A one-dimensional mixture of three Bose gases and two Fermi gases with contact repulsion

Spinless particles fill an infinite line, with ħ = 1, total density 1 and pair potentials λc δ(x − x′). We bound the ground-state energy per particle, E, at λ = 0.05, 0.2, 1 and 2.

Species | Density | Mass | c with A | c with B | c with C | c with D | c with E
A (boson) | 0.2 | 1 | 8 | 2 | 3 | 0 | 2
B (boson) | 0.1 | 1 | 2 | 5 | 3 | 1 | 3
C (boson) | 0.3 | 1 | 3 | 3 | 6 | 6 | 0
D (fermion) | 0.2 | 1 | 0 | 1 | 6 | – | 5
E (fermion) | 0.2 | 1 | 2 | 3 | 0 | 5 | –

Bounds on E and e(γ) are rounded outwards (lower ones down, upper ones up). Gaps come from the printed numbers.

A Lieb–Liniger gas of density n, inverse mass μ and coupling g has the energy density μn³e(γ)/2, with γ = g/(μn). Here e rises from γ at weak coupling to π²/3, and is enclosed from its integral equation, at the unrounded γ. The lowest state of any symmetry is bosonic, so this is a lower bound for any set of species that share μ and g. Split H into such pieces, where the μ's of those that hold a species add to at most its 1/mass, and the g's of those that hold a pair to at most its λc. The pieces' energies add to a lower bound. Like fermions never meet, so their coupling counts as ∞.

λ | Piece | n | μ | g | γ | e(γ) ≥ | Energy
0.05 | ABC | 0.6 | 0.52 | 0.1 | 0.321 | 0.2501 | 0.01405
0.05 | BCD | 0.6 | 0.1 | 0.05 | 0.833 | 0.5547 | 0.00599
0.05 | AC | 0.5 | 0.21 | 0.05 | 0.476 | 0.3512 | 0.00461
0.05 | AE | 0.4 | 0.088 | 0.1 | 2.84 | 1.309 | 0.00369
0.05 | BE | 0.3 | 0.063 | 0.1 | 5.29 | 1.815 | 0.00154
0.05 | CD | 0.5 | 0.15 | 0.1 | 1.33 | 0.7923 | 0.00743
0.05 | DE | 0.4 | 0.15 | 0.25 | 4.17 | 1.618 | 0.00777
0.05 | A | 0.2 | 0.182 | 0.15 | 4.12 | 1.608 | 0.00117
0.05 | D | 0.2 | 0.6 | ∞ | ∞ | 3.289 | 0.00789
0.05 | E | 0.2 | 0.699 | ∞ | ∞ | 3.289 | 0.00920
So E ≥ 0.0633. Unused coupling: BE 0.05, CD 0.15.
0.2 | ABC | 0.6 | 0.4 | 0.4 | 1.67 | 0.92835 | 0.04010
0.2 | BCD | 0.6 | 0.18 | 0.2 | 1.85 | 0.99767 | 0.01939
0.2 | AC | 0.5 | 0.16 | 0.2 | 2.50 | 1.2117 | 0.01212
0.2 | AE | 0.4 | 0.25 | 0.4 | 4.00 | 1.5844 | 0.01268
0.2 | BE | 0.3 | 0.21 | 0.4 | 6.35 | 1.9643 | 0.00557
0.2 | CD | 0.5 | 0.26 | 0.4 | 3.08 | 1.3720 | 0.02230
0.2 | DE | 0.4 | 0.54 | 1 | 4.63 | 1.7051 | 0.02946
0.2 | A | 0.2 | 0.19 | 0.6 | 15.8 | 2.6010 | 0.00198
0.2 | D | 0.2 | 0.02 | ∞ | ∞ | 3.2898 | 0.00026
So E ≥ 0.143. Unused coupling: BE 0.2, CD 0.6.
1 | ABC | 0.6 | 0.48 | 2 | 6.94 | 2.0360 | 0.10555
1 | BCD | 0.6 | 0.21 | 1 | 7.94 | 2.1402 | 0.04854
1 | AC | 0.5 | 0.12 | 1 | 16.7 | 2.6308 | 0.01973
1 | AE | 0.4 | 0.4 | 2 | 12.5 | 2.4610 | 0.03150
1 | CD | 0.5 | 0.19 | 2 | 21.1 | 2.7483 | 0.03264
1 | DE | 0.4 | 0.599 | 5 | 20.9 | 2.7442 | 0.05260
1 | B | 0.1 | 0.31 | 2 | 64.5 | 3.0952 | 0.00048
1 | D | 0.2 | 0.001 | ∞ | ∞ | 3.2898 | 0.00001
1 | E | 0.2 | 0.001 | ∞ | ∞ | 3.2898 | 0.00001
So E ≥ 0.291. Unused coupling: AA 3, BE 3, CD 3.
2 | ABC | 0.6 | 0.47 | 3 | 10.6 | 2.353 | 0.1194
2 | ABE | 0.5 | 0.23 | 0.985 | 8.57 | 2.197 | 0.0316
2 | BCD | 0.6 | 0.296 | 2 | 11.3 | 2.392 | 0.0765
2 | AC | 0.5 | 0.1 | 2.98 | 59.6 | 3.079 | 0.0192
2 | AE | 0.4 | 0.194 | 3.015 | 38.9 | 2.976 | 0.0185
2 | CD | 0.5 | 0.128 | 4 | 62.5 | 3.089 | 0.0247
2 | DE | 0.4 | 0.576 | 10 | 43.4 | 3.007 | 0.0554
2 | A | 0.2 | 0.006 | 6.02 | 5020 | 3.287 | 0.0001
2 | B | 0.1 | 0.004 | 4.015 | 10000 | 3.288 | 7×10⁻⁶
2 | C | 0.3 | 0.006 | 0.02 | 11.1 | 2.383 | 0.0002
So E ≥ 0.345. Unused coupling: AB 0.015, AC 0.02, BC 1, BE 5.015, CD 6.

From above, a group of species shares one Lieb–Liniger wavefunction, with μ averaged over its particles and g over its pairs. Groups that overlap are independent, and add the mean field λc n n′ for each two of their species. Separate domains divide the line; n is then the density inside one, and its energy is weighted by its share.

λ | Group | Domain (share) | n | μ | g | γ | e(γ) ≤ | Energy
0.05 | A | 1 (1) | 0.2 | 1 | 0.4 | 2.00 | 1.051 | 0.00420
0.05 | BC | 1 (1) | 0.4 | 1 | 0.240625 | 0.602 | 0.4268 | 0.01366
0.05 | D | 1 (1) | 0.2 | 1 | ∞ | ∞ | 3.290 | 0.01316
0.05 | E | 1 (1) | 0.2 | 1 | ∞ | ∞ | 3.290 | 0.01316
Mean field adds 0.04700, so E ≤ 0.0912.
0.2 | A | 1 (0.5) | 0.4 | 1 | 1.6 | 4.00 | 1.585 | 0.0254
0.2 | B | 1 (0.5) | 0.2 | 1 | 1 | 5.00 | 1.769 | 0.0035
0.2 | D | 1 (0.5) | 0.4 | 1 | ∞ | ∞ | 3.290 | 0.0526
0.2 | C | 2 (0.5) | 0.6 | 1 | 1.2 | 2.00 | 1.051 | 0.0568
0.2 | E | 2 (0.5) | 0.4 | 1 | ∞ | ∞ | 3.290 | 0.0526
Mean field adds 0.0240, so E ≤ 0.215.
1 | AB | 1 (0.51) | 10/17 | 1 | 5 | 8.50 | 2.193 | 0.1138
1 | D | 1 (0.51) | 20/51 | 1 | ∞ | ∞ | 3.290 | 0.0506
1 | C | 2 (0.49) | 30/49 | 1 | 6 | 9.80 | 2.297 | 0.1292
1 | E | 2 (0.49) | 20/49 | 1 | ∞ | ∞ | 3.290 | 0.0548
Mean field adds 0.0392, so E ≤ 0.388.
2 | A | 1 (0.38) | 10/19 | 1 | 16 | 30.4 | 2.899 | 0.0803
2 | D | 1 (0.38) | 10/19 | 1 | ∞ | ∞ | 3.290 | 0.0911
2 | B | 2 (0.14) | 5/7 | 1 | 10 | 14.0 | 2.532 | 0.0646
2 | C | 3 (0.48) | 0.625 | 1 | 12 | 19.2 | 2.705 | 0.1585
2 | E | 3 (0.48) | 5/12 | 1 | ∞ | ∞ | 3.290 | 0.0571
So E ≤ 0.452.

Method | λ = 0.05 | λ = 0.2 | λ = 1 | λ = 2
E ≥, pieces of one species (0.04 s per λ) | 0.0397 | 0.057 | 0.076 | 0.080
E ≥, pieces of up to two species (0.1 s) | 0.0587 | 0.128 | 0.239 | 0.270
E ≥, pieces of up to three species (0.2 s) | 0.0633 | 0.143 | 0.291 | 0.345
E ≥, pieces of up to four species (0.2 s) | 0.0633 | 0.143 | 0.291 | 0.345
E ≥, pieces of up to five species (0.2 s) | 0.0633 | 0.143 | 0.291 | 0.345
E ≤, all independent | 0.0913 | 0.264 | 1.107 | 2.141
E ≤, one group | 1.6450 | 1.645 | 1.645 | 1.645
E ≤, all apart | 0.3775 | 0.674 | 1.195 | 1.379
E ≤, best grouping | 0.0912 | 0.215 | 0.388 | 0.452
best gap/upper bound | 31% | 33% | 25% | 24%